Moment hierarchy for a compass-type model on the J₁–J₂ kagome lattice, K = (−1, −0.4)

Spins 1/2 with Pauli matrices σ = (X, Y, Z) sit on the infinite J₁–J₂ kagome lattice. Its 2D cell has three sites (A1 to A3), and A2(−1,1) is A2 shifted by (−1,1) cells. Each cell's twelve bonds form two symmetry classes:
class 1, K₁ = −1: x-bonds A1–A2, A1–A2(−1,1), A1–A3, A1–A3(0,1), A2–A3, A2–A3(1,0) (first neighbours, making a connected net)
class 2, K₂ = −0.4: y-bonds A1–A2(−1,0), A1–A2(0,1), A1–A3(1,0), A1–A3(−1,1), A2–A3(0,1), A2–A3(1,−1) (second neighbours, making separate nets)
H = Σ K σᵞᵢσᵞⱼ counts each bond once. Here γ is the bond's own axis. Bound the ground-state energy per site, e.

Bounds and proved ranges are rounded outwards (lower ends down, upper ends up), and a tiny safety margin can shift even round values. Gaps and percentages come from the printed numbers.

Let k₁, k₂ be the means of ⟨σᵞσᵞ⟩ over each class. Then e = −2k₁ − 0.8 k₂. Squares give a first bound. Products are symmetrized, so that anticommuting strings cancel, and a string outside H is bounded by ±1.
Call A1 site 0 and A2, A3, A3(0,1), A2(−1,1), A2(−1,0), A2(0,1), A3(1,0), A3(−1,1) sites 1 to 8, with T₁ = X₀X₁+X₀X₂+X₀X₃+X₀X₄ and T₂ = Y₀Y₅+Y₀Y₆+Y₀Y₇+Y₀Y₈. For V = −4.2 + T₁ + 0.4 T₂,
  0 ≤ V² = 17.64 − 8.4 T₁ − 3.36 T₂ + T₁² + 0.8 T₁T₂ + 0.16 T₂².
On average T₁ = 4k₁, T₂ = 4k₂, T₁² ≤ 12 + 4k₁, T₁T₂ = 0 and T₂² ≤ 12 + 4k₂, so −29.6 k₁ − 12.8 k₂ ≥ −31.56.
Multiplying by 0.0625 gives e ≥ −1.9725 + R, with the remainder R = −0.15 k₁. Since k₁ ≤ 1, R ≥ −0.15. So e ≥ −2.1225.

Any state bounds e from above. These repeat a unit along the given cell vectors, perhaps with commuting or disjoint gates on top, so that interval arithmetic can evaluate them on the infinite lattice.
optimized unit | repeated by | e ≤
three unentangled spins | (1,0) (0,1) | −2 + 10⁻⁶
three spins with 12 commuting gates exp(−iθSᶻSᶻ), one a bond, in local axes | (1,0) (0,1) | −2.0209
one 15-site cluster | (2,−3) (1,1) | −2.0111
one 15-site cluster joined by three 4-site gates | (2,−3) (1,1) | −2.0138

The matrix ⟨P†Q⟩ over any list of operators is positive semidefinite in every state. A ground state averaged over symmetries keeps its energy, so entries can be equated under translations and 12 point operations, and many vanish or coincide by spin symmetries and time reversal. Optimizing over the remaining entries, or moments, is a semidefinite program, whose dual certificate is verified in interval arithmetic. The list is centred on A1, with 1 included, and reach is the sum of an operator's sites' distances from the centre, in bonds. For example, with A1, A2, A2(−1,0), A3 as sites 0 to 3, the matrix's real part includes
P \ Q | X₀ | X₁ | X₃ | iZ₀Y₂
X₀ | 1 | k₁ | k₁ | k₂
X₁ | k₁ | 1 | k₁ | 0
X₃ | k₁ | k₁ | 1 | 0
iZ₀Y₂ | k₂ | 0 | 0 | 1

rung | operators added (how many) | moments | e ≥ | relative gap to −2.0209 | uncertified k₁, k₂ | seconds
1 | X, Y, Z to reach 1 (27); H's own bond strings to reach 1 (8) | 13 | −2.0706 | 2.5% | 0.96, 0.19 | <0.1
2 | X, Y, Z to reach 2 (93); H's own bond strings to reach 3 (54) | 152 | −2.0706 | 2.5% | 0.96, 0.19 | <0.1
3 | other Pauli strings on bonds to reach 2 (144) | 327 | −2.0262 | 0.26% | 0.99, 0.07 | 0.2
4 | products of spins two steps apart to reach 2 (360) | 1311 | −2.0222 | 0.064% | 0.99, 0.06 | 1
5 | three-spin products to reach 2 (756) | 1311 | −2.0214 | 0.025% | 0.99, 0.06 | 3
6 | X, Y, Z to reach 3 (201); H's own bond strings to reach 6 (220); other Pauli strings on bonds to reach 4 (720) | 6203 | −2.0213 | 0.020% | 0.99, 0.06 | 89
Three-spin products live on connected triples.

Starting from rung 5's −2.0214, each group of operators is either dropped or extended by one shell, and the extensions' gains were used to choose rung 6:
operators | e ≥ if dropped | next reach (how many) | moments | e ≥ if extended
X, Y, Z | −2.0214 | 3 (201) | 2799 | −2.0214
H's own bond strings | −2.0215 | 4 (90) | 1683 | −2.0214
other Pauli strings on bonds | −2.0214 | 3 (432) | 2410 | −2.0214
products of spins two steps apart | −2.0216 | not run | – | –
three-spin products | −2.0222 | not run | – | –

Rung 6 raises the −2.1225 worked out above to −2.0213, with a separate certificate that isn't printed. So −2.0213 ≤ e ≤ −2.0209. Diagonalizing 12 sites with periods (2,0) (0,2) gives an uncertified −2.0213. Minimizing and maximizing a mean under rung 5 and e ≤ −2.0209 bounds it too.
symmetry-averaged mean | rung 6, uncertified | best trial state | proved range
k₁ | 0.989 | 0.989 | 0.984 to 0.992
k₂ | 0.055 | 0.054 | 0.047 to 0.065

At other values of K₂, rung 5 and a state with commuting gates, its repeating unit and angles chosen afresh for each row, give these bounds, beside the rung's uncertified means:
K₂ | e ≥ | e ≤ | relative gap | k₁ | k₂
−1 | −2.2156 | −2.1424 | 3.4% | 0.51 | 0.60
−0.8 | −2.0981 | −2.0874 | 0.51% | 0.93 | 0.15
−0.6 | −2.0506 | −2.0482 | 0.12% | 0.97 | 0.09
−0.2 | −2.0052 | −2.0051 | 0.0050% | 1.00 | 0.03
0 | −2.0001 | −1.9999 | 0.010% | 1.00 | 0.00
0.4 | −2.0193 | −2.0189 | 0.020% | 0.99 | −0.05